Proving Temple's hypothesis for ¹A′, ³A′ and ³A″ in He₂H³⁺ (isosceles triangle with apex angle 120°, R = 0.8 bohr)

Two electrons move in the continuum around fixed nuclei: He(1) and H are each a distance R from He(2), at an angle of 120°, where R = 0.8. In atomic units Ĥ = h₁ + h₂ + 1/r₁₂, with h = −∇²/2 − 2/r_He(1) − 2/r_He(2) − 1/r_H. Energies omit the nuclear repulsion, 2/0.8 + 4/0.8 + 2/1.386 ≈ 8.943. The point group is Cs, with He(1) at (0.58, 0, 0), He(2) at (−0.20, −0.19, 0) and H at (−0.75, 0.38, 0). In each of the sectors ¹A′ (totally symmetric), ³A′ and ³A″ (transforming like z), the levels are E₀ ≤ E₁ ≤ …, with each multiplet counted once. How much repulsion must a bound on E₁ keep for Temple's inequality to bound E₀?

Bounds are rounded outwards (lower ones and ρ down, upper ones up). Gaps and widths come from the printed numbers, and the gaps are rounded up.

For a normalized ψ of K symmetrized correlated Gaussians, λ = ⟨Ĥ⟩ is an upper bound and r = (Ĥ − λ)ψ is the residual. If λ < ρ ≤ E₁, then (Ĥ − E₀)(Ĥ − ρ) ≥ 0, which gives Temple's E₀ ≥ λ − ‖r‖²/(ρ − λ). Even with half its kinetic energy, h is certified to stay above −8.2. So with T the electrons' kinetic energy and any s > 0, Ĥ + c ≥ (T + s)/2 for c = 16.4 + s/2. Dividing the product by Ĥ + c discounts the residual's short wavelengths, and gives the weighted bound E₀ ≥ λ − μ(ρ + c)/(ρ − λ) for a certified μ ≥ 2⟨r|(T + s)⁻¹|r⟩. Both norms are rounded up far enough to cover the rounding of λ.

The states of h below −0.99 are counted by the eigenvalues above 1 of its Birman–Schwinger kernel. Expanding that in 1518 Sturmians, with a bound on the rest, shows that eigenvalue number 15 is at most 0.931, so there are only 14: 10×a′ + 4×a″. Gaussian orbitals |i⟩ approximate those, and 5×a′ + 2×a″ more, marked °, allow for correlation. Bounds on their residuals prove h ≥ Σ eᵢ|i⟩⟨i| − 0.99(1 − P), where P projects on all 21. These are the main ones used below, with their radius about the centre of charge, their mean inverse distance from each kind of centre (which shows where they sit) and their e:

orbital | √⟨r²⟩ | ⟨1/r_He(1)⟩ | ⟨1/r_He(2)⟩ | ⟨1/r_H⟩ | e
1a′ | 0.698 | 1.74 | 2.08 | 1.09 | −5.876
2a′ | 1.05 | 1.59 | 1.30 | 1.18 | −3.572
3a′ | 1.31 | 0.87 | 1.06 | 1.00 | −2.677
1a″ | 1.39 | 0.86 | 0.92 | 0.75 | −2.488
4a′ | 1.9 | 0.70 | 0.83 | 0.62 | −2.114
5a′ | 2.1 | 0.70 | 0.63 | 0.69 | −1.556
7a′ | 2.4 | 0.58 | 0.55 | 0.52 | −1.418
2a″ | 2.2 | 0.56 | 0.55 | 0.56 | −1.398
3a″ | 2.4 | 0.49 | 0.51 | 0.48 | −1.305
9a′ | 3.0 | 0.44 | 0.49 | 0.46 | −1.245
4a″ | 3.1 | 0.43 | 0.46 | 0.40 | −1.197
13a′° | 1.9 | 1.29 | 1.13 | 0.94 | −0.342
14a′° | 1.9 | 1.32 | 1.54 | 0.77 | −0.272

Without repulsion a configuration has its bare energy, the sum of its e. A state with an electron outside P is only known to lie above −5.876 − 0.99 = −6.866, a ceiling on every bound from these orbitals. Bazley's projection restores part of the repulsion: by Cauchy–Schwarz, 1/r₁₂ is at least the operator that is (Q r₁₂ Q)⁻¹ on a set Q of configurations and 0 elsewhere, so that replacement lowers every level. A bound is set either by an eigenvalue of the matrix inside Q or by something left outside. Q starts from the lowest two configurations. Each later step adds the lowest one outside if that holds the bound down, and otherwise the one that gains most at that step. The first few give a certificate: with their bare energies D on a diagonal and a rounded matrix M ≥ Q r₁₂ Q, completing squares in D + M⁻¹ − x leaves as many negative ones as there are eigenvalues below x. That is done with the exact M⁻¹ and shown rounded, without terms under 0.0005, and rounding M and x can leave it a little below the table's row for the same configurations. The conclusions use each table's last row, and not these short certificates. Each table also shows how far below λ the two bounds on E₀ fall with that ρ, rounded up.

¹A′ has 15·16/2 (a′⊗a′) + 6·7/2 (a″⊗a″) = 141 configurations. With K = 256 (46 s), λ = −10.3695963, ‖r‖² = 0.162, s = 5, c = 18.9 and μ = 8.09×10⁻⁶.

added to Q | its bare energy | ρ set by | ρ | ρ − λ | Temple gap | weighted gap
nothing |  | 1a′ 2a′ | −9.448 | 0.9215963 | 0.176 | 0.0000830
(1a′)² | −5.876 − 5.876 = −11.752 | 1a′ 2a′ | −9.448 | 0.9215963 | 0.176 | 0.0000830
1a′ 2a′ | −5.876 − 3.572 = −9.448 | 1a′ 3a′ | −8.553 | 1.8165963 | 0.0892 | 0.0000461
1a′ 3a′ | −5.876 − 2.677 = −8.553 | Q's matrix | −8.415 | 1.9545963 | 0.0829 | 0.0000434
1a′ 13a′° | −5.876 − 0.342 = −6.218 | Q's matrix | −8.399 | 1.9705963 | 0.0823 | 0.0000432
1a′ 7a′ | −5.876 − 1.418 = −7.294 | Q's matrix | −8.381 | 1.9885963 | 0.0815 | 0.0000428
1a′ 14a′° | −5.876 − 0.272 = −6.148 | Q's matrix | −8.366 | 2.0035963 | 0.0809 | 0.0000426
all 141 |  | Q's matrix | −8.268 | 2.1015963 | 0.0771 | 0.0000410

Dropping the repulsion already gives ρ > λ. For the first three, with x = −8.416:

rows of M | rows of M⁻¹, to four decimals | diagonal of D + M⁻¹ − x
0.890  −0.008  −0.084 | 1.1306  0.0054  0.0735 | −2.2054
−0.008  0.968  0.052 | 0.0054  1.0353  −0.0414 | 0.0033
−0.084  0.052  1.289 | 0.0735  −0.0414  0.7823 | 0.6453

The quadratic form is about −2.205(v₁ − 0.002v₂ − 0.033v₃)² + 0.648(v₃ − 0.064v₂)² + 0.0007v₂². Outside Q nothing is below 1a′ 4a′ at −7.990, so E₁ ≥ −8.416, against the table's −8.415.

³A′ has 15·14/2 (a′⊗a′) + 6·5/2 (a″⊗a″) = 120 configurations. With K = 256 (41 s), λ = −8.600032, ‖r‖² = 0.211, s = 5, c = 18.9 and μ = 1.76×10⁻⁵.

added to Q | its bare energy | ρ set by | ρ | ρ − λ | Temple gap | weighted gap
nothing |  | 1a′ 3a′ | −8.553 | 0.047032 | 4.49 | 0.003872
1a′ 2a′ | −5.876 − 3.572 = −9.448 | 1a′ 3a′ | −8.553 | 0.047032 | 4.49 | 0.003872
1a′ 3a′ | −5.876 − 2.677 = −8.553 | 1a′ 4a′ | −7.990 | 0.610032 | 0.346 | 0.000315
1a′ 4a′ | −5.876 − 2.114 = −7.990 | Q's matrix | −7.874 | 0.726032 | 0.291 | 0.000268
1a′ 9a′ | −5.876 − 1.245 = −7.121 | Q's matrix | −7.862 | 0.738032 | 0.286 | 0.000264
3a′ 4a′ | −2.677 − 2.114 = −4.791 | Q's matrix | −7.854 | 0.746032 | 0.283 | 0.000261
1a′ 14a′° | −5.876 − 0.272 = −6.148 | Q's matrix | −7.846 | 0.754032 | 0.280 | 0.000259
all 120 |  | Q's matrix | −7.811 | 0.789032 | 0.268 | 0.000248

Dropping the repulsion already gives ρ > λ. For the first three, with x = −7.875:

rows of M | rows of M⁻¹, to four decimals | diagonal of D + M⁻¹ − x
1.329  −0.034  0.032 | 0.7532  0.0170  −0.0125 | −0.8198
−0.034  1.475  −0.047 | 0.0170  0.6789  0.0168 | 0.0009
0.032  −0.047  1.866 | −0.0125  0.0168  0.5365 | 0.4215

The quadratic form is about −0.820(v₁ − 0.021v₂ + 0.015v₃)² + 0.422(v₃ + 0.039v₂)² + 0.0006v₂². Outside Q nothing is below 1a′ 5a′ at −7.432, so E₁ ≥ −7.875, against the table's −7.874.

³A″ has 15·6 (a′⊗a″) = 90 configurations. With K = 256 (62 s), λ = −7.624688, ‖r‖² = 0.127, s = 5, c = 18.9 and μ = 2.80×10⁻⁵.

added to Q | its bare energy | ρ set by | ρ | ρ − λ | Temple gap | weighted gap
nothing |  | 1a′ 2a″ | −7.274 | 0.350688 | 0.363 | 0.000929
1a′ 1a″ | −5.876 − 2.488 = −8.364 | 1a′ 2a″ | −7.274 | 0.350688 | 0.363 | 0.000929
1a′ 2a″ | −5.876 − 1.398 = −7.274 | 1a′ 3a″ | −7.181 | 0.443688 | 0.287 | 0.000740
1a′ 3a″ | −5.876 − 1.305 = −7.181 | 1a′ 4a″ | −7.073 | 0.551688 | 0.231 | 0.000601
1a′ 4a″ | −5.876 − 1.197 = −7.073 | ceiling | −6.866 | 0.758688 | 0.168 | 0.000445

Dropping the repulsion already gives ρ > λ. For the first three, with x = −6.82:

rows of M | rows of M⁻¹, to four decimals | diagonal of D + M⁻¹ − x
1.515  −0.033  −0.044 | 0.6606  0.0099  0.0123 | −0.8834
−0.033  2.201  0.009 | 0.0099  0.4545  −0.0015 | 0.0005
−0.044  0.009  2.361 | 0.0123  −0.0015  0.4238 | 0.0628

The quadratic form is about −0.883(v₁ − 0.011v₂ − 0.014v₃)² + 0.0630(v₃ − 0.022v₂)² + 0.0006v₂². Outside Q nothing is below 1a′ 4a″ at −7.073, so E₁ ≥ −7.073.

Below, E₀ is enclosed by λ and the smallest gap. Separate Ritz calculations bound E₁ from above. The width of E₀'s enclosure is given relative to the ionization energy (the ion's ground energy, from a separate trial function, less this level's upper bound: −5.874 + 10.369 = 4.495 for ¹A′, −5.874 + 8.600 = 2.726 for ³A′, −5.874 + 7.624 = 1.750 for ³A″).

sector | leading configurations of E₀ → E₁ (uncertified) | E₀ | width | E₁ | E₁ − E₀
¹A′ | (1a′)² (98%) → 1a′ 2a′ (94%) | [−10.3696373, −10.3695963] | 0.00091% | [−8.268, −8.188] | [2.101, 2.182]
³A′ | 1a′ 2a′ (99%) → 1a′ 3a′ (97%) | [−8.600280, −8.600032] | 0.0091% | [−7.811, −7.788] | [0.789, 0.813]
³A″ | 1a′ 1a″ (97%) → not identified | [−7.625133, −7.624688] | 0.025% | [−6.866, −6.752] | [0.758, 0.874]

The second Ritz value of ψ's Gaussians, −8.183 in ¹A′, −7.687 in ³A′ and −6.748 in ³A″, is above E₁ and would be a false ρ. The lowest triplet is ³A′, as the same methods give ³A″ ≥ −7.625133.